Is there a gap in a qutrit chain with the moves 010 ↔ 121 and 220 ↔ 222?

Each site of an infinite chain has the states |0⟩, |1⟩, |2⟩, and H = Σhᵢ, where hᵢ acts on 3 consecutive sites as P₁ + P₂, with orthogonal projectors on
P₁: |010⟩ − 3|121⟩
P₂: 3|220⟩ − 2|222⟩
Bound Δ, the infimum of the positive spectrum over all finite defects and domain walls between zero-energy states.

All bounds are rounded outwards (lower ones down, upper ones up). The percentage after “at least” comes from the printed bounds, and is rounded down.

Up to period 3, the repeating patterns on which no term acts are 0, 1, 02, 002, 011, 012, 021 and 122.

Upper bounds. H maps a finite defect in such patterns only to other shapes and positions of it, and any positive level among these is at least Δ. A search of hundreds of defects for low levels gave these examples:
- …000 10211 000…, …000 121211 000…, …000 120101 000… and …000 1201121 000… form a closed class, which stays in place. On it 10H = [[1,−3,0,0], [−3,18,−3,0], [0,−3,2,−3], [0,0,−3,9]]. Here there is 1 zero mode, and the next level is (10 − √82)/10 ≤ 0.09447.
- …000 221201 000…, …000 2212121 000…, …000 2201021 000… and …000 2221021 000… form a closed class, which stays in place. On it 130H = [[13,−39,0,0], [−39,234,−39,0], [0,−39,103,−60], [0,0,−60,40]]. Here there is 1 zero mode, and the next level is (130 − 3√1651)/130 ≤ 0.06233.
- …000 1021102 111…, …000 12121102 111…, …000 12010102 111…, …000 12011212 111… and …000 120112010 111… form a closed class, which stays in place. On it 10H = [[1,−3,0,0,0], [−3,18,−3,0,0], [0,−3,2,−3,0], [0,0,−3,18,−3], [0,0,0,−3,1]]. Here there is 1 zero mode, and the next level is (19 − 5√13)/20 ≤ 0.04862.

On 4 sites, h₁+h₂ splits the strings on which it acts into connected classes:
0010 0121 (and 8 more with this spectrum): [[1,−3], [−3,9]]/10, eigenvalues 0, 1
2200 2202 2220 2222: [[9,0,−6,0], [0,9,0,−6], [−6,0,13,−6], [0,−6,−6,8]]/13, characteristic polynomial x(x − 1)(13x² − 26x + 9), eigenvalues 0, (13 − 2√13)/13, 1, (13 + 2√13)/13

On 5 sites, h₁+h₂+h₃ has these classes:
00010 00121 (and 31 more with this spectrum): [[1,−3], [−3,9]]/10, eigenvalues 0, 1
01010 01121 12110: [[2,−3,−3], [−3,9,0], [−3,0,9]]/10, eigenvalues 0, 9/10, 11/10
01021 12010 12121: [[1,0,−3], [0,1,−3], [−3,−3,18]]/10, eigenvalues 0, 1/10, 19/10
02200 02202 02220 02222 (and 2 more with this spectrum): [[9,0,−6,0], [0,9,0,−6], [−6,0,13,−6], [0,−6,−6,8]]/13, characteristic polynomial x(x − 1)(13x² − 26x + 9), eigenvalues 0, (13 − 2√13)/13, 1, (13 + 2√13)/13
22000 22002 22020 22022 22200 22202 22220 22222: [[9,0,0,0,−6,0,0,0], [0,9,0,0,0,−6,0,0], [0,0,9,0,0,0,−6,0], [0,0,0,9,0,0,0,−6], [−6,0,0,0,13,0,−6,0], [0,−6,0,0,0,13,0,−6], [0,0,−6,0,−6,0,17,−6], [0,0,0,−6,0,−6,−6,12]]/13, characteristic polynomial x(x − 1)(13x² − 26x + 9)(2197x⁴ − 8788x³ + 11154x² − 5148x + 729), eigenvalues 0, 0.260, (13 − 2√13)/13, 0.532, 1, …
22010 22121 22210: [[103,−39,−60], [−39,117,0], [−60,0,40]]/130, characteristic polynomial x(130x² − 260x + 121), eigenvalues 0, 0.737, 1.26

Lower bounds. Let εₘ be the least nonzero level of m consecutive terms with open ends. Terms more than 2 apart commute, so their products are ≥ 0, and ‖h‖ ≤ 1. Squaring the block and adding its translates, as Knabe did, then gives Δ ≥ (mεₘ − 2²)/(m − 2), which no length below makes positive. A semidefinite program also looks for a γ for which H² − γH splits into positive m-term pieces and positive distant products, so Δ ≥ γ.
m | largest matrix | εₘ ≥ | in the class of | unknowns in the program | γ | seconds
3 | 8 | 1/10 | 01021 | 15 | fails (≈ −0.80) | 0.04
4 | 16 | 1/10 | 001021 | 87 | fails (≈ −0.80) | 0.06
5 | 32 | 0.0623 | 2201021 | 443 | fails (≈ −0.10) | 0.3
6 | 64 | 0.0600 | 22001021 | 2112 | fails (≈ −0.10) | 4

So Δ ≤ 0.04862, and none of these lower bounds is positive. The level ε₆ exceeds Δ by at least 23%.